Bosons with frustrated hopping on the triangular superlattice at filling 1

Each site of the infinite triangular superlattice (a triangular lattice with A on one of its three sublattices and B on the others) holds any number of bosons, n = b†b. An A site (1/3 of all) has 6 AB bonds, and a B site has 3 AB bonds and 3 BB bonds.
H = Σ_AB K_ij + ½ Σ_BB K_ij + Σ u_i, with K_ij = b_i†b_j + h.c. and u = 6n(n − 1), to which B sites add −4n.
Bound e, the lowest energy per site at mean density ⟨n⟩ = 1.

Bounds and percentage ranges are rounded outwards (lower ends down, upper ends up). Gaps and other percentages come from the printed numbers.

Anderson's bound writes H as a sum of overlapping cluster Hamiltonians h, each at least its lowest level. A chemical potential handles the density: replacing u by v = u + 2.7n shifts e by 2.7. Each h conserves N = Σ n, so small N can be diagonalized (levels at or near the minimum are rounded down, to certified floors). For the tail of large N, h is bounded by a sum of one-site floors, since ±K_ij ≤ n_i + n_j.
An AB bond, from A to B, has h = K₁₂ + (1/6)v₁ + (2/9)v₂. On |0, 2⟩, |1, 1⟩, |2, 0⟩ it is [94/45, √2, 0; √2, 29/180, √2; 0, √2, 2.9]. For N = 0…2 the lowest levels are 0, −0.986, −0.9994. For whole n the floor is n² − 1.55n ≥ n − 1.55 on A and (4/3)n² − (118/45)n ≥ n − 103/45 on B, so h ≥ N − 691/180, which is at least −0.8389 from N = 3 on.
A BB bond has h = ½K₁₂ + (1/9)(v₁ + v₂). On |0, 2⟩, |1, 1⟩, |2, 0⟩ it is [47/45, ½√2, 0; ½√2, −13/45, ½√2; 0, ½√2, 47/45]. For N = 0…2 the lowest levels are 0, −0.644, −0.8241. For whole n the floor is (2/3)n² − (59/45)n ≥ 0.7n − 61/45 on each end, so h ≥ 0.7N − 122/45, which is at least −0.6112 from N = 3 on.
So e ≥ −2.7 + 2 × (−0.9994) − 0.8241 ≥ −5.523.

Trial states bound e from above. The best Gutzwiller product of one-site states that was found has probabilities P(0), P(1), … ≈ 0.221, 0.671, 0.105, 0.003, <0.001, … with |⟨b⟩| = 0.79 on A, and 0.038, 0.871, 0.090, 0.001, <0.001, … with |⟨b⟩| = 0.59 on B; its phases are optimized over a 3-site cell. From its unrounded amplitudes, on-site energy −1.608 and hopping −1.5298 give e ≤ −3.137. Products of clusters of 2 sites, holding 1/6 of the AB bonds and 1/6 of the BB bonds, give −3.174. Those of 3 sites, holding 1/3 of the AB bonds and 1/3 of the BB bonds, give −3.205. Those of 4 sites, holding 5/12 of the AB bonds and 5/12 of the BB bonds, give −3.223.

In the table, a cluster's bonds first have equal weights within a class, each with its share of its ends. Then each u, n and bond gets its own weight. The chemical potential is optimized for every entry. Sectors up to the listed N are certified one by one. An asterisk means that the tail's floor is reached, so a higher N could do better. Gaps from the reweighted bounds to −3.223 are relative to T = 1.56, the size of the hopping energy in the cluster product.
clusters | sites | N ≤ | states in the largest sector | e ≥ (equal) | e ≥ (reweighted) | gap | seconds
bonds | 2, 2 | 24 | 25 | −5.523 | −5.498 | 146% | 0.3
pairs of adjacent bonds of one class | 3, 3, 3 | 6 | 28 | −5.104 | −5.022 | 115% | 0.4
triangles | 3 | 6 | 28 | −4.054 | −4.054 | 53% | 0.05
two triangles on one bond | 4, 4 | 16 | 969 | −3.958 | −3.784* | 36% | 12

For the two triangles on one bond, leaving the weights of n, of u or of the bonds unoptimized gives −3.788, −3.836 or −3.884. With all weights free, also making equivalent sites agree on every P(n) up to n = 4 gives −3.783. Thus −3.783 ≤ e ≤ −3.223, and the Gutzwiller bound is too high by 5.5% to 42% of T.

With the hopping scaled by s, using reweighted two triangles on one bond:
s | e ≥ | Gutzwiller e ≤ | its largest |⟨b⟩|
1/4 | −2.755 | −2.666 | 0
1/2 | −2.990 | −2.666 | 0
3/4 | −3.341 | −2.809 | 0.68
5/4 | −4.297 (limited by the tail) | −3.560 | 0.85
3/2 | −4.865 (limited by the tail) | −4.052 | 0.90
2 | −6.113 (limited by the tail) | −5.192 | 0.96
As e is concave in s, the true hopping energy at s = 1 is at least (−6.113 + 3.223)/1 = −2.89 and at most (−3.223 + 2.755)/0.75 = −0.624.